H₂⁺ at a bond length of 1 in a spheroidal cavity, lowest σu state: a lower bound from the local energy, built term by term

An electron moves around two fixed nuclei on the z axis: A, of charge 1, at z = −0.5, and B, of charge 1, at z = 0.5. Its distances are a from A and b from B. A hard wall confines it to a + b ≤ 1.5. E is the lowest level with angular momentum 0 about the z axis that is odd in z. In atomic units, without the constant Coulomb energy between A and B,
  H = −∇²/2 + V, with V = −1/a − 1/b.
A large variational calculation gives E ≈ 18.0151 (computed). The task is to prove a lower bound without a basis set.

Use the prolate spheroidal coordinates λ = a + b and μ = a − b, and let p = λ² − μ², so that 1 ≤ λ ≤ 3/2, −1 ≤ μ ≤ 1 and V = −4λ/p. The lowest state is unique and has no nodes beyond those that its symmetry forces, so it is χ times a function of λ and μ that is even in μ, where χ = z. As ∇²χ = 0, ∇²(χf) = χΔf, where Δf = ∇²f + 2∇χ·∇f/χ. Then
  |∇λ|² = 4(λ² − 1)/p, |∇μ|² = 4(1 − μ²)/p, ∇λ·∇μ = 0, Δλ = 16λ/p − 8/(λp), Δμ = 8/(μp) − 16μ/p.

The local energy of φ = χ exp(−S) is
  W = Hφ/φ = V + ΔS/2 − |∇S|²/2.
For any state ψ of this form, integration by parts gives ⟨ψ|H − W|ψ⟩ = ∫|∇ψ − ψ∇φ/φ|²/2 ≥ 0, so E ≥ inf W (Barta's inequality). Here S must be finite inside the region. It may have cusps, but no kink across a surface, which would add a delta function to W. W is concave in the coefficients of S, so optimizing them is a convex problem with one constraint for each configuration, and only a few constraints are active. Adding a multiple of f to S changes W at the rate Δf/2 − ∇S·∇f. It can raise the best bound by at most its coefficient times the sum of these rates, weighted by the active constraints' Lagrange multipliers. Limits are for ε → 0⁺. Where W diverges, the constraint is that its leading coefficient is not negative, and the rates are those of that coefficient. The rates use the printed coefficients. Multipliers and optimized values are only computed. The multipliers add up to 1, apart from those where W diverges, and negligible ones are left out. “Proved” means that W ≥ the bound, with its denominators cleared, was verified rigorously for all configurations by Bernstein subdivision. Proved bounds are rounded down, and the gaps and their percentages come from the bounds and E as printed.

Start with S = αλ + β ln(1.5 − λ), for which
  W = −4α/(λp) + 4(2α − 1)λ/p + 4β/(λp(1.5 − λ)) − 8βλ/(p(1.5 − λ)) − 2β(λ² − 1)/(p(1.5 − λ)²) − 2(α − β/(1.5 − λ))²(λ² − 1)/p.
With β = −1 and α = 1.5, E ≥ 10 is proved, which leaves a gap of 8.0 to the computed E.
At the optimum, the active constraints are:
  (1) λ = 1.15, μ = 0 (in the midplane): multiplier 1
  (2) λ = 1.5 − ε, μ = 1 (at the wall, on the axis, 0.25 from B): ε²W → −2β² − 2β, multiplier 2
Constraint (1) lies on μ = 0, where
  W = −4α/λ³ + 4(2α − 1)/λ + 8β/(λ³(3 − 2λ)) − 16β/(λ(3 − 2λ)) − 8β(λ² − 1)/(λ²(3 − 2λ)²) − 2(α − 2β/(3 − 2λ))²(λ² − 1)/λ².

Each new term comes from a scan of simple ones, with constants sized from the variational wave function. Every candidate in turn is added, with all the coefficients roughly optimized, and one is picked by how much of the gap it closes, with a penalty for a long Δf. The other candidates shown are sampled afterwards, favouring those that gain, but leaving out any that beat it or nearly tie. Pairs of the candidates shown are tried too, though some may be skipped. A pair is kept only if it looks clearly better than those tried that include the term picked and have no tiny coefficient. The search also tries dropping a term that it added earlier, or changing any constant in it. These tries are reported only when they are adopted.

Round 1. About 25 candidates are tried for a term γf, including these:
  f = μ⁴/λ², Δf = 8(10μ²/λ² − μ⁴/λ⁴ − 15μ⁴/λ²)/p.
  f = μ², Δf = 8(3 − 5μ²)/p.
  f = λ/(1 + λ), Δf = −8(1 − λ − λ²)/(λ(1 + λ)²(λ² − μ²)).
  f = λ³, Δf = 24(3λ³ − 2λ)/p.
  f = μ²/λ, Δf = 24(1/λ − 2μ²/λ)/p.
  f = ln(λ² + μ²), Δf = 8(2 + 3λ² + 3μ²)/(λ² + μ²)².
  f = ln(λ), Δf = 4(3 − 1/λ²)/p.
With all the coefficients optimized again:
  f | rates at (1), (2) | weighted sum | best γ | bound
  μ⁴/λ² | 0, 0 | 0 | no gain (meaning under about 1% of what is left to gain)
  μ² | 9.1, 0 | 9.1 | 0.80 | 16.5
  λ/(1 + λ) | −0.082, 0 | −0.082 | −1.4 | 10.2
  λ³ | 3.7, 0 | 3.7 | 0.052 | 10.2
  μ²/λ | 7.9, 0 | 7.9 | 0.77 | 15.7
  ln(λ² + μ²) | 6.3, 0 | 6.3 | 1.2 | 15.0
  ln(λ) | −0.30, 0 | −0.3 | −0.36 | 10.2
Keep μ², so that S = αλ + β ln(1.5 − λ) + γμ².
With γ = 0.8, β = −1 and α = 1.2, E ≥ 16.49 is proved, which leaves a gap of 1.5.
At the optimum, the active constraints are:
  (1) λ = 1.163, μ = 0.67 (0.25 from B): multiplier 1
  (2) λ = 1.5 − ε, μ = 1 (at the wall, on the axis, 0.25 from B): ε²W → −2β² − 2β, multiplier 3.4

Round 2. About 25 candidates are tried for a term δf, including these:
  f = ln(λ² + μ²).
  f = ln(1.8 − λ), Δf = (8/(λ(1.8 − λ)) − 16λ/(1.8 − λ) − 4(λ² − 1)/(1.8 − λ)²)/p.
  f = λ³.
  f = ln(λ).
  f = ln(1 + λ² − μ²), Δf = (16(λ² − μ² − λ⁴ + μ⁴)/(1 + λ² − μ²)² − 8(6 − 5λ² − 5μ²)/(1 + λ² − μ²))/p.
  f = μ²/(1 + μ²), Δf = (8(3 − 5μ²)/(1 + μ²) + 8(9μ⁴ − 7μ²)/(1 + μ²)² + 32(μ⁴ − μ⁶)/(1 + μ²)³)/p.
With all the coefficients optimized again:
  f | rates at (1), (2) | weighted sum | best δ | bound
  ln(λ² + μ²) | −1.2, 0 | −1.2 | −0.23 | 16.72
  ln(1.8 − λ) | −1.9, 0 | −1.9 | −0.64 | 17.34
  λ³ | 5.4, 0 | 5.4 | 0.19 | 17.46
  ln(λ) | −0.59, 0 | −0.59 | −1.5 | 17.23
  ln(1 + λ² − μ²) | −0.88, 0 | −0.88 | −0.32 | 16.78
  μ²/(1 + μ²) | −1.5, 0 | −1.5 | −0.16 | 16.69
Keep λ³, so that S = αλ + β ln(1.5 − λ) + γμ² + δλ³.
With δ = 0.185, γ = 0.84, β = −1 and α = 0.57, E ≥ 17.43 is proved, which leaves a gap of 0.59.
At the optimum, the active constraints are:
  (1) λ = 1.245, μ = 0.66 (0.29 from B): multiplier 0.61
  (2) λ = 1, μ = 0.66 (between A and B, 0.17 from B): multiplier 0.39
  (3) λ = 1.5 − ε, μ = 1 (at the wall, on the axis, 0.25 from B): ε²W → −2β² − 2β, multiplier 2
Constraint (2) lies on λ = 1, where
  W = 4γ − 8γ²μ² + 4(α − 2β + 2γ + 3δ − 1)/(1 − μ²) − 16γμ²/(1 − μ²).

Round 3. About 16 candidates are tried for a term ηf, including these:
  f = μ²/(0.3 + μ²), Δf = (8(3 − 5μ²)/(0.3 + μ²) + 8(9μ⁴ − 7μ²)/(0.3 + μ²)² + 32(μ⁴ − μ⁶)/(0.3 + μ²)³)/p.
  f = ln(3 − μ²), Δf = (8(5μ² − 3)/(3 − μ²) + 16(μ⁴ − μ²)/(3 − μ²)²)/p.
  f = ln(3 + λ² − μ²), Δf = (16(λ² − μ² − λ⁴ + μ⁴)/(3 + λ² − μ²)² − 8(6 − 5λ² − 5μ²)/(3 + λ² − μ²))/p.
  f = μ²/(1 + μ²).
With all the coefficients optimized again:
  f | rates at (1), (2), (3) | weighted sum | best η | bound
  μ²/(0.3 + μ²) | −2.7, −5.3, 0 | −3.7 | −0.031 | 17.56
  ln(3 − μ²) | −0.26, −0.52, 0 | −0.36 | −1.4 | 17.99
  ln(3 + λ² − μ²) | −2.7, 3.7, 0 | −0.20 | −0.66 | 17.56
  μ²/(1 + μ²) | −1.2, −2.4, 0 | −1.7 | −0.17 | 17.70
Keep ln(3 − μ²), so that S = αλ + β ln(1.5 − λ) + γμ² + δλ³ + η ln(3 − μ²).
With η = −1.44, δ = 0.195, γ = 0.3233, β = −1 and α = 0.503, E ≥ 17.985 is proved, which leaves a gap of 0.030.
The search went further, but those steps are left out, as each gained little or was not proved.

In all, S = 0.503λ − ln(1.5 − λ) + 0.3233μ² + 0.195λ³ − 1.44 ln(3 − μ²)
gives E ≥ 17.985. The gap is 0.38% of the first one. Optimized, all the terms give 17.987, and leaving out one that was added earlier would give:
  without μ²: 17.12
  without λ³: 16.91